Order of two Bloch levels at X in a tetragonal lattice with space group P4₂mc

A particle in the infinite continuum has H = −∇² + V, with

V = −0.2 C₁ − 0.2 C₂ + 0.2 C₃
C₁ = cos x + cos y
C₂ = cos x sin z − cos y sin z
C₃ = cos 2x cos z − cos 2y cos z

The coordinates are the phases bᵢ·r of the cell's reciprocal basis, so ∇² = ∂x² + ∂y² + 1.5∂z², with energies in units of ħ²b₁²/2m. Reciprocal vectors G = (h, j, l) have integer entries, and |G|² = h² + j² + 1.5l².

At Bloch vector k = (1/2, 0, 0), sector A is even under (x, y, z) → (−x, −y, z) and (x, −y, z). Sector B is odd under (−x, −y, z) and (−x, y, z). Bound their lowest levels, E_A and E_B, and Δ = E_B − E_A.

Bounds are rounded outwards (lower ones down, upper ones up). Percentages and bounds on Δ come from the printed numbers.

Term by term V ≥ −(0.2×2 + 0.2×2 + 0.2×2) = −1.2, and subdividing the cell proves V ≥ v = −0.657.

Sector A has symmetrized waves of kinetic energy 0.25, 1.25, 1.75, …, of which 17 are needed.

function | kinetic energy t | mean square
f₁ = cos(x/2) | 0.25 | 1/2
f₂ = cos(x/2) cos y | 1.25 | 1/4
f₃ = cos(x/2) sin z | 1.75 | 1/4
f₄ = cos(3x/2) | 2.25 | 1/2
f₅ = cos(x/2) cos y cos z | 2.75 | 1/8
f₆ = cos(x/2) cos y sin z | 2.75 | 1/8
f₇ = cos(3x/2) cos y | 3.25 | 1/4
f₈ = cos(3x/2) cos z | 3.75 | 1/4
f₉ = cos(3x/2) sin z | 3.75 | 1/4
f₁₀ = cos(x/2) cos 2y | 4.25 | 1/4
f₁₁ = cos(3x/2) cos y cos z | 4.75 | 1/8
f₁₂ = cos(3x/2) cos y sin z | 4.75 | 1/8
f₁₃ = cos(x/2) cos 2y cos z | 5.75 | 1/8
f₁₄ = cos(x/2) cos 2y sin z | 5.75 | 1/8
f₁₅ = cos(5x/2) cos z | 7.75 | 1/4
f₁₆ = cos(5x/2) cos y cos z | 8.75 | 1/8
f₁₇ = cos(x/2) cos 3y cos z | 10.75 | 1/8

C₁f₁ = (1/2) f₁ + f₂ + (1/2) f₄
C₂f₁ = (1/2) f₃ − f₆ + (1/2) f₉
C₃f₁ = (1/2) f₈ − f₁₃ + (1/2) f₁₅
Vf₁ = −0.1 f₁ − 0.2 f₂ − 0.1 f₃ − 0.1 f₄ + 0.2 f₆ + 0.1 f₈ − 0.1 f₉ − 0.2 f₁₃ + 0.1 f₁₅
C₁f₂ = (1/2) f₁ + (1/2) f₂ + (1/2) f₇ + (1/2) f₁₀
C₂f₂ = −(1/2) f₃ + (1/2) f₆ + (1/2) f₁₂ − (1/2) f₁₄
C₃f₂ = −(1/2) f₅ + (1/2) f₁₁ + (1/2) f₁₆ − (1/2) f₁₇
Vf₂ = −0.1 f₁ − 0.1 f₂ + 0.1 f₃ − 0.1 f₅ − 0.1 f₆ − 0.1 f₇ − 0.1 f₁₀ + 0.1 f₁₁ − 0.1 f₁₂ + 0.1 f₁₄ + 0.1 f₁₆ − 0.1 f₁₇

So f₁ has energy θ = 0.25 − 0.1 = 0.15, and squared couplings (after normalization) w₂ = 0.2²/2 = 0.02, w₃ = 0.1²/2 = 0.005, w₄ = 0.1² = 0.01, w₆ = 0.2²/4 = 0.01, w₈ = 0.1²/2 = 0.005, w₉ = 0.1²/2 = 0.005, w₁₃ = 0.2²/4 = 0.01 and w₁₅ = 0.1²/2 = 0.005. Orthogonal to f₁ and f₂, H ≥ t + v ≥ 1.75 − 0.657 = 1.093. So E = 0.1101 is a lower bound if the Schur complement of H − E on f₁ and f₂ is nonnegative. Each other function lowers that by at most the product of its couplings over t + v − E, which leaves 1/2 × [[a, b], [b, c]], with
a = 0.0399 − 0.005/0.9829 − 0.01/1.4829 − 0.01/1.9829 − 0.01/2.9829 − 0.01/4.9829 − 0.005/6.9829 ≥ 0.01695
c = 0.51995 − 0.005/0.9829 − 0.005/1.9829 − 0.005/2.4829 − 0.005/3.4829 − 0.005/3.9829 − 0.0025/4.9829 − 0.0025/7.9829 − 0.0025/9.9829 ≥ 0.50657
|b| = |−0.1 + 0.005/0.9829 + 0.005/1.9829| ≤ 0.0924
As a > 0 and ac ≥ b², E_A ≥ 0.1101. From above, f₁ + u f₂ has energy (0.15 − 0.2 u + 0.575 u²)/(1 + 0.5 u²), and u = 0.2 gives E_A ≤ 0.1304.

Sector B starts at t = 0.25, 1.25, 1.75, …, of which 17 are needed.

function | t | mean square
g₁ = sin(x/2) | 0.25 | 1/2
g₂ = sin(x/2) cos y | 1.25 | 1/4
g₃ = sin(x/2) sin z | 1.75 | 1/4
g₄ = sin(3x/2) | 2.25 | 1/2
g₅ = sin(x/2) cos y sin z | 2.75 | 1/8
g₆ = sin(x/2) cos y cos z | 2.75 | 1/8
g₇ = sin(3x/2) cos y | 3.25 | 1/4
g₈ = sin(3x/2) sin z | 3.75 | 1/4
g₉ = sin(3x/2) cos z | 3.75 | 1/4
g₁₀ = sin(x/2) cos 2y | 4.25 | 1/4
g₁₁ = sin(3x/2) cos y sin z | 4.75 | 1/8
g₁₂ = sin(3x/2) cos y cos z | 4.75 | 1/8
g₁₃ = sin(x/2) cos 2y sin z | 5.75 | 1/8
g₁₄ = sin(x/2) cos 2y cos z | 5.75 | 1/8
g₁₅ = sin(5x/2) cos z | 7.75 | 1/4
g₁₆ = sin(5x/2) cos y cos z | 8.75 | 1/8
g₁₇ = sin(x/2) cos 3y cos z | 10.75 | 1/8

C₁g₁ = −(1/2) g₁ + g₂ + (1/2) g₄
C₂g₁ = −(1/2) g₃ − g₅ + (1/2) g₈
C₃g₁ = −(1/2) g₉ − g₁₄ + (1/2) g₁₅
Vg₁ = 0.1 g₁ − 0.2 g₂ + 0.1 g₃ − 0.1 g₄ + 0.2 g₅ − 0.1 g₈ − 0.1 g₉ − 0.2 g₁₄ + 0.1 g₁₅
C₁g₂ = (1/2) g₁ − (1/2) g₂ + (1/2) g₇ + (1/2) g₁₀
C₂g₂ = −(1/2) g₃ − (1/2) g₅ + (1/2) g₁₁ − (1/2) g₁₃
C₃g₂ = −(1/2) g₆ − (1/2) g₁₂ + (1/2) g₁₆ − (1/2) g₁₇
Vg₂ = −0.1 g₁ + 0.1 g₂ + 0.1 g₃ + 0.1 g₅ − 0.1 g₆ − 0.1 g₇ − 0.1 g₁₀ − 0.1 g₁₁ − 0.1 g₁₂ + 0.1 g₁₃ + 0.1 g₁₆ − 0.1 g₁₇

Here θ = 0.25 + 0.1 = 0.35, and w₂ = 0.2²/2 = 0.02, w₃ = 0.1²/2 = 0.005, w₄ = 0.1² = 0.01, w₅ = 0.2²/4 = 0.01, w₈ = 0.1²/2 = 0.005, w₉ = 0.1²/2 = 0.005, w₁₄ = 0.2²/4 = 0.01 and w₁₅ = 0.1²/2 = 0.005. Keeping g₁ and g₂, with E = 0.3005 below 1.75 − 0.657:
a = 0.0495 − 0.005/0.7925 − 0.01/1.2925 − 0.01/1.7925 − 0.01/2.7925 − 0.01/4.7925 − 0.005/6.7925 ≥ 0.02347
c = 0.52475 − 0.005/0.7925 − 0.005/1.7925 − 0.005/2.2925 − 0.005/3.2925 − 0.005/3.7925 − 0.0025/4.7925 − 0.0025/7.7925 − 0.0025/9.7925 ≥ 0.50953
|b| = |−0.1 − 0.005/0.7925 − 0.005/1.7925| ≤ 0.1091
As a > 0 and ac ≥ b², E_B ≥ 0.3005. From above, g₁ + u g₂ has energy (0.35 − 0.2 u + 0.675 u²)/(1 + 0.5 u²), and u = 0.2 gives E_B ≤ 0.3304.

So far 0.1701 ≤ Δ ≤ 0.2203, which already puts A lower. Now let P project on a sector's n functions of least kinetic energy, listed above or not. Ritz's upper bound ignores the rest. Schur's lower bound keeps the couplings to them, but lowers V to −0.657 among them. Aronszajn's lowers W = V + 0.657 ≥ 0 to WP(PWP)⁻¹PW, and also bounds the second level, which Temple's inequality needs.

sector | n | Ritz (upper) | Schur | Aronszajn | Temple | (upper − best lower)/splitting | time
A | 1 | 0.150 | 0.087 | 0.093 | 0.012 | 29% | 4 ms
A | 4 | 0.129 | 0.111 | 0.111 | 0.084 | 9.2% | 4 ms
A | 10 | 0.1177 | 0.1147 | 0.1147 | 0.1018 | 1.5% | 5 ms
A | 22 | 0.11574 | 0.11495 | 0.11496 | 0.11028 | 0.40% | 6 ms
A | 51 | 0.1150219 | 0.1150194 | 0.1150194 | 0.1149878 | 0.0013% | 11 ms
B | 1 | 0.350 | 0.263 | 0.271 | 0.130 | 40% | 4 ms
B | 4 | 0.326 | 0.304 | 0.305 | 0.278 | 11% | 4 ms
B | 10 | 0.3130 | 0.3099 | 0.3099 | 0.2976 | 1.6% | 5 ms
B | 22 | 0.31100 | 0.31026 | 0.31027 | 0.30606 | 0.37% | 6 ms
B | 51 | 0.3103288 | 0.3103259 | 0.3103259 | 0.3102899 | 0.0015% | 13 ms

Hence 0.1953040 ≤ Δ ≤ 0.1953094, and A is lower. Among all the levels at this k (uncertified), E_A is band 1 and E_B is band 2.

First-order perturbation theory gives Δ = 0.2. Second order gives 0.15 − 0.02/1 − 0.005/1.5 − 0.01/2 − 0.01/2.5 − 0.01/3.5 − 0.01/5.5 − 0.005/7.5 ≈ 0.1123 for A, which is provably too low, by about 1.4% of |Δ|. For B it gives 0.35 − 0.02/1 − 0.005/1.5 − 0.01/2 − 0.01/2.5 − 0.01/3.5 − 0.01/5.5 − 0.005/7.5 ≈ 0.3123, which is provably too high, by about 1.0% of |Δ|.

Against E_A ≈ 0.115020 (from a more precise calculation), at n = 10 the Ritz value, 0.117647, is 0.002627 too high and the Schur bound, 0.114745, is 0.000275 too low. The omitted part of the state has mean kinetic energy 6.1 and mean potential −0.11 (uncertified), where the bound assumes −0.657. Giving every omitted function the least of their kinetic energies, 4.25, makes the Schur bound 0.113069, which multiplies its error by 7.1. Using the floor −1.2 instead makes the Schur bound 0.114415, which multiplies its error by 2.2.